Temple's inequality by Wick ordering in two dimensions

A particle in two dimensions has H = −∇² + V with V = x⁴/10 + 4x² − xy/2 + y² (ħ²/2m = 1). E₀ is its lowest energy. Enclose E₀ from the mean and variance of H in a Gaussian.

Bounds are rounded outwards (lower ones down, upper ones up). Gaps and percentages come from the rounded numbers as printed.

The ground state is unchanged by every reversal of coordinates that keeps V; let E₁ be the next such level. With V₀ = 225x²/64 + 49y²/64,
  V − V₀ = (1/10)(x² − 5/64)² + (1/2)(x − y/2)² + 7y²/64 − 5/8192
V₀'s first such excited state is the one that grows as y² times its Gaussian, at 15/8 + 7/8 + 7/4 + 7/4 = 25/4, so E₁ ≥ 25/4 − 5/8192 > 31/5 = ρ. If E₁ ≥ ρ, then (H − E₀)(H − ρ) ≥ 0, so a state of mean energy η < ρ and variance σ² gives Temple's bounds η − σ²/(ρ − η) ≤ E₀ ≤ η.

If a Gaussian φ² gives x the variance α, the Wick powers :x²: = x² − α, :x³: = x³ − 3αx and :x⁴: = x⁴ − 6αx² + 3α² are orthogonal, with ⟨(:xⁿ:)²⟩ = n!αⁿ. Mixed powers are their products. In them, the constant term of Hφ/φ is η and the rest gives σ².

Take φ = e^(−x² − y²/2), with variances (1/4, 1/2). Then
  Hφ/φ = x⁴/10 − xy/2 + 3
    = (1/10):x⁴: + (3/20):x²: − (1/2):xy: + 483/160
  σ² = (1/10)²(3/32) + (3/20)²(1/8) + (1/2)²(1/8) ≤ 0.035
with 89% of that from :xy:. So η = 483/160 and E₀ ≥ 483/160 − 0.035/(31/5 − 483/160) > 3.0077.

So 3.0077 ≤ E₀ ≤ 3.0188, a gap of 0.37% of the zero-point energy. Numerically (uncertified) E₀ ≈ 3.01328. On the same scale the lower bound misses it by 0.19%, and the upper by 0.18%.